Onsager's lower bound for Bi⁷⁺

The bismuth ion Bi⁷⁺ has 76 electrons and a fixed nucleus, with H = Σᵢ(−½∇ᵢ² − 83/rᵢ) + W (continuum, nonrelativistic, atomic units), where W sums 1/rᵢⱼ over 2850 pairs. Bound its lowest energy E by replacing W with a one-electron potential.

Bounds are rounded outwards (lower ones down, upper ones up). Gaps and percentages come from the printed numbers.

The Hartree–Fock determinant [Xe] 4f¹⁴ 5d⁸ ³F gives E ≤ −20083. Its repulsion, 7359, is a spherical Hartree energy of 7722 less X = 363 for exchange and self-interaction. Dropping W leaves hydrogenic shells with 2, 8, 18, 32 and 16 electrons, so E ≥ −83²(2/2 + 8/8 + 18/18 + 32/32 + 16/50) ≥ −29761.

Smear each electron into a unit cloud ∝ exp(−|x − xᵢ|²/s²). By Newton's theorem two clouds repel by at most 1/rᵢⱼ, and the 76 clouds minus any screening charge σ have positive Coulomb energy, a square that we drop. If σ is a sum of Gaussians with charges q and radii a,

W ≥ Σᵢu(rᵢ) − D,  u(r) = Σq erf(r/√(a² + s²))/r − 1/(√(2π)s),  D = ΣΣqq′/√(π(a² + a′²)).

The electrons are now independent, so E is at least the sum of the 76 lowest levels of −½∇² − 83/r + u, less D. One Gaussian, with q = 59.3, a = 0.22 and s = 0.061, makes u = 59.3 erf(r/√0.052121)/r − 1/(0.061√(2π)) and D = 59.3²/(0.22√(2π)) ≤ 6376.72. Sturm counts bound the levels from below, per electron: 1s² −3158.77, 2s² −585.52, 2p⁶ −582.48, 3s² −144.90, 3p⁶ −139.63, 3d¹⁰ −128.24, 4s² −48.20, 4p⁶ −44.65, 4d¹⁰ −37.18, 5s² −27.86, 5p⁶ −26.42, 4f¹⁴ −25.79, 5d⁸ −23.56, so E ≥ −14893.32 − 6376.72 ≥ −21271.

Mean radii run from 0.018 to 1.1, so let each electron take, at each r, the allowed s that makes u largest. Each row refits the parameters (the first four rows start from the later ones), and its gap is measured from −20083.

Gaussians in σ | total charge | allowed widths | E ≥ | gap | gap/X | seconds
1 | 59.3 | 0.061 | −21271 | 1188 | 3.27 | 0.5
5 | 75.98 | 0.048 | −20823 | 740 | 2.04 | 0.6
4 | 75.8 | 0.028, 0.099 | −20567 | 484 | 1.33 | 0.7
5 | 76 | 0.021, 0.051, 0.13 | −20503 | 420 | 1.16 | 0.7
1 | 57.8 | all | −21048 | 965 | 2.66 | 0.4
2 | 70 | all | −20502 | 419 | 1.15 | 0.5
3 | 73.4 | all | −20448 | 365 | 1.01 | 1
4 | 75.5 | all | −20436 | 353 | 0.972 | 2
5 | 75.9 | all | −20434 | 351 | 0.967 | 2

Of the first row's gap, more Gaussians alone remove 38%, free widths alone 19%, and both 70%.

With the single width 0.048, (q, a) = (0.78, 0.049), (5.1, 0.059), (15.8, 0.12), (32.5, 0.32), (21.8, 0.84) gives D ≤ 7276.82 and, per electron, the lower bounds 1s² −3087.33, 2s² −539.23, 2p⁶ −529.70, 3s² −134.64, 3p⁶ −127.05, 3d¹⁰ −109.80, 4s² −37.91, 4p⁶ −34.25, 4d¹⁰ −26.75, 4f¹⁴ −16.15, 5s² −15.36, 5p⁶ −14.08, 5d⁸ −11.86, so E ≥ −13545.90 − 7276.82 ≥ −20823.

The last row's (q, a) = (1.6, 0.017), (5.5, 0.048), (14.8, 0.12), (33, 0.32), (21, 0.83) gives D ≤ 7666.50 (the unrounded sum of self-energies near 60.1, 251, 728, 1358, 212 and cross terms near 195, 220, 186, 45.7, 711, 633, 157, 1613, 418, 879). At a few radii, with one term for each Gaussian and the smeared electron's self-energy last, adding the terms as rounded:

r | best s | u(r) | screened charge 83 − ru
0.01 | 0.012 | 81 + 124 + 138 + 116 + 29 − 33 = 455 | 78.5
0.03 | 0.018 | 49 + 109 + 135 + 116 + 29 − 22 = 416 | 70.5
0.1 | 0.038 | 16.0 + 53.9 + 109.3 + 111.9 + 28.4 − 10.5 = 309.0 | 52.1
0.3 | 0.089 | 5.3 + 18.3 + 49.1 + 87.8 + 27.2 − 4.5 = 183.2 | 28.0
1 | 0.32 | 1.60 + 5.50 + 14.80 + 32.94 + 18.65 − 1.25 = 72.24 | 10.8
3 | 1.2 | 0.53 + 1.83 + 4.93 + 10.99 + 6.97 − 0.33 = 24.92 | 8.2

Its lowest levels, beside those of the bare nucleus:

subshell | electrons | −83²/2n² | level ≥ | running sum
1s | 2 | −3445 | −3006.62 | −6013.24
2s | 2 | −861 | −515.62 | −7044.48
2p | 6 | −861 | −498.51 | −10035.54
3s | 2 | −383 | −128.12 | −10291.78
3p | 6 | −383 | −119.64 | −11009.62
3d | 10 | −383 | −103.42 | −12043.82
4s | 2 | −215 | −32.64 | −12109.10
4p | 6 | −215 | −28.81 | −12281.96
4d | 10 | −215 | −21.61 | −12498.06
4f | 14 | −215 | −11.72 | −12662.14
5s | 2 | −138 | −8.96 | −12680.06
5p | 6 | −138 | −7.57 | −12725.48
5d | 8 | −138 | −5.18 | −12766.92

So E ≥ −12766.92 − 7666.50 ≥ −20434, and the gap of 351 is 1.7% of the upper bound's size and 4.8% of the repulsion. Deleting each Gaussian in turn, without refitting, costs 59, 338, 1101, 1807 and 240.

Evaluating each step in the determinant splits the gap (uncertified):

source | first row | last row
smearing | 485 | 152
square: clouds about their spherical mean | 274 | 195
square: that mean minus σ | 337 | 1
the rest: orbital relaxation, mesh and rounding | 92 | 3

The hole energy, u minus the potential of σ, stands in for exchange. Per electron:

orbital | ⟨r⟩ | s there | exchange | hole energy | ratio
1s | 0.018 | 0.014 | −29.1 | −44.6 | 1.5
2s | 0.077 | 0.031 | −12.1 | −21.0 | 1.7
2p | 0.065 | 0.028 | −12.0 | −23.3 | 1.9
3s | 0.19 | 0.061 | −6.12 | −11.1 | 1.8
3p | 0.18 | 0.058 | −5.99 | −11.7 | 2.0
3d | 0.16 | 0.053 | −5.83 | −12.3 | 2.1
4s | 0.42 | 0.12 | −3.26 | −5.90 | 1.8
4p | 0.42 | 0.12 | −3.11 | −5.93 | 1.9
4d | 0.42 | 0.12 | −2.82 | −5.84 | 2.1
4f | 0.43 | 0.12 | −2.36 | −5.52 | 2.3
5s | 0.92 | 0.29 | −1.27 | −2.53 | 2.0
5p | 0.97 | 0.31 | −1.12 | −2.39 | 2.1
5d | 1.1 | 0.35 | −0.855 | −2.02 | 2.4

Summed over the determinant's electrons, hole energies overshoot exchange by 31, 86, 109, 97 and 19 in shells n = 1, 2, 3, 4 and 5. The gap is 74 times the 5d orbital's binding energy, 4.72, far too coarse for ionization energies.